A four-state model of the As1–C2 spin correlation in arsabenzene, bounded by hand

Arsabenzene, C₅H₅As, is the planar ring As–CH–CH–CH–CH–CH, numbered 1 to 6 in that order. The ring atoms lie on a circle in the yz plane, with z pointing from its centre to As1 and numbers increasing from +z towards +y, and outside bonds are radial. Its bonds, and their symmetric copies, are As1–C2 = 1.86, C2–C3 = 1.40, C3–C4 = 1.40 and C–H = 1.09 Å. Take the Coulomb Hamiltonian Ĥ of 6 π electrons (62 more are frozen) in 6 orbitals: π₁² π₂² π₃² of Hartree–Fock (RHF) in cc-pVDZ, and the 3 virtual π combinations closest to the STO-3G space. A is the As1–C2 spin correlation, the scalar product of the π spins on the two atoms, averaged over its C₂v images. Atomic orbitals are the valence STO-3G functions, projected on the active orbitals and Löwdin-orthogonalized.

Keep only the RHF determinant Φ and the normalized parts π₃² → π₄² of ĤΦ, π₂ π₃ → π₄ π₅ of AΦ and π₂² → π₅² of ĤΦ. In that order, rounding defines a finite model. With rows separated by semicolons, the energy above Φ's, in 0.01 Eh, is
H = [0, 7, 7, 8; 7, 46, −4, 0; 7, −4, 58, −4; 8, 0, −4, 69],
and A = −0.15775 + 0.001B, with
B = [0, 87, 95, 0; 87, 120, −95, 0; 95, −95, −14, −95; 0, 0, −95, 0].
Enclose ⟨B⟩ in the lowest eigenvector ψ of H, whose eigenvalue is E₀. Bounds are rounded outwards.

The bounds on s² and 2sΔ, and the second proof's energy U, are rounded up before they are used. Widths and the percentage come from the printed numbers.

Without its first row and column, H has Gershgorin discs that start at 46 − 4 = 42, 58 − 4 − 4 = 50 and 69 − 4 = 65. By interlacing, its second eigenvalue is at least β = 42. The discs of B give −299 ≤ B ≤ 302. A trial vector with mean energy U and variance σ² is within an angle of ψ whose sine s obeys s² ≤ σ²/(σ² + (β − U)²). If B has mean b and variance Δ² in it, splitting ψ along and across it gives b − 2sΔ − s²(b + 299) ≤ ⟨B⟩ ≤ b + 2sΔ + s²(302 − b).

Φ itself has U = b = 0, σ² = 7² + 7² + 8² = 162 and Δ² = 87² + 95² = 16594. So s² ≤ 162/(162 + 42²) ≈ 0.0842, 2sΔ ≤ 74.8, and ⟨B⟩ lies in [−100, 101].

First-order perturbation theory gives (1, −7/46, −7/58, −8/69), and 20 times that rounds to v = (20, −3, −2, −2). Then v·v = 417, Hv = (−51, 10, 44, 30) and Bv = (−451, 1570, 2403, 190), so U = −1198/417 ≈ −2.87290, σ² = 5537/417 − U² ≈ 5.0246, b = −18916/417 ≈ −45.362 and Δ² = 8478810/417 − b² ≈ 18280. So s² ≤ 5.0246/(5.0246 + 44.873²) ≈ 0.00249, 2sΔ ≤ 13.5, and ⟨B⟩ lies in [−60, −30].

Correcting each entry but the first by its residual over H_ii − U gives (20, −3 − 1.4/48.9, −2 − 38.3/60.9, −2 − 24.3/71.9), and 5 times that rounds to v = (100, −15, −13, −12). Then v·v = 10538, Hv = (−292, 62, 54, 24) and Bv = (−2540, 8135, 12247, 1235), so U = −31120/10538 ≈ −2.9531220, σ² = 92600/10538 − U² ≈ 0.066316, b = −550056/10538 ≈ −52.197 and Δ² = 224144059/10538 − b² ≈ 18550. So s² ≤ 0.066316/(0.066316 + 44.953²) ≈ 3.29×10⁻⁵, 2sΔ ≤ 1.57, and ⟨B⟩ lies in [−53.8, −50.6].

A second proof needs no gap. If H + λB − L is positive, its mean in ψ gives λ⟨B⟩ ≥ L − E₀ ≥ L − U, with U = −2.9531 from the last v. Each L is just under the lowest eigenvalue of H + λB, found numerically, at the best of 12 round λ of each sign. For λ = 0.002 and L = −3.0624 that matrix is [3.0624, 7.174, 7.19, 8; 7.174, 49.3024, −4.19, 0; 7.19, −4.19, 61.0344, −4.19; 8, 0, −4.19, 72.0624]. Eliminating from the last row up, exactly but shown rounded, leaves [2.17428, 7.174, 7.65515; 7.174, 49.3024, −4.19; 7.65515, −4.19, 60.79078], then [1.2103, 7.70163; 7.70163, 49.0136], and finally 1.2103 − 7.70163²/49.0136 ≈ 0.0001. All pivots are positive, so ⟨B⟩ ≥ (−3.0624 + 2.9531)/0.002 = −54.65.

For λ = −0.002 and L = −2.8491 that matrix is [2.8491, 6.826, 6.81, 8; 6.826, 48.6091, −3.81, 0; 6.81, −3.81, 60.8771, −3.81; 8, 0, −3.81, 71.8491]. Eliminating from the last row up, exactly but shown rounded, leaves [1.95834, 6.826, 7.23422; 6.826, 48.6091, −3.81; 7.23422, −3.81, 60.67506], then [1.09582, 7.28026; 7.28026, 48.36986], and finally 1.09582 − 7.28026²/48.36986 ≈ 5×10⁻⁵. All pivots are positive, so ⟨B⟩ ≤ (−2.8491 + 2.9531)/(−0.002) = −52.

The second proof's interval is 1.2 times narrower than the first proof's best. Together they put ⟨B⟩ in [−53.8, −52], and this model's ⟨A⟩ in [−0.21155, −0.20975]. Diagonalization (uncertified) gives E₀ = −2.9543, a second eigenvalue of 46.4 against β = 42, and ⟨B⟩ = −53.309, of whose size the width is 3.4%. With all ¹A₁ states of these orbitals, ⟨A⟩ would be −0.2448; the bounds cover neither the truncation nor the rounding.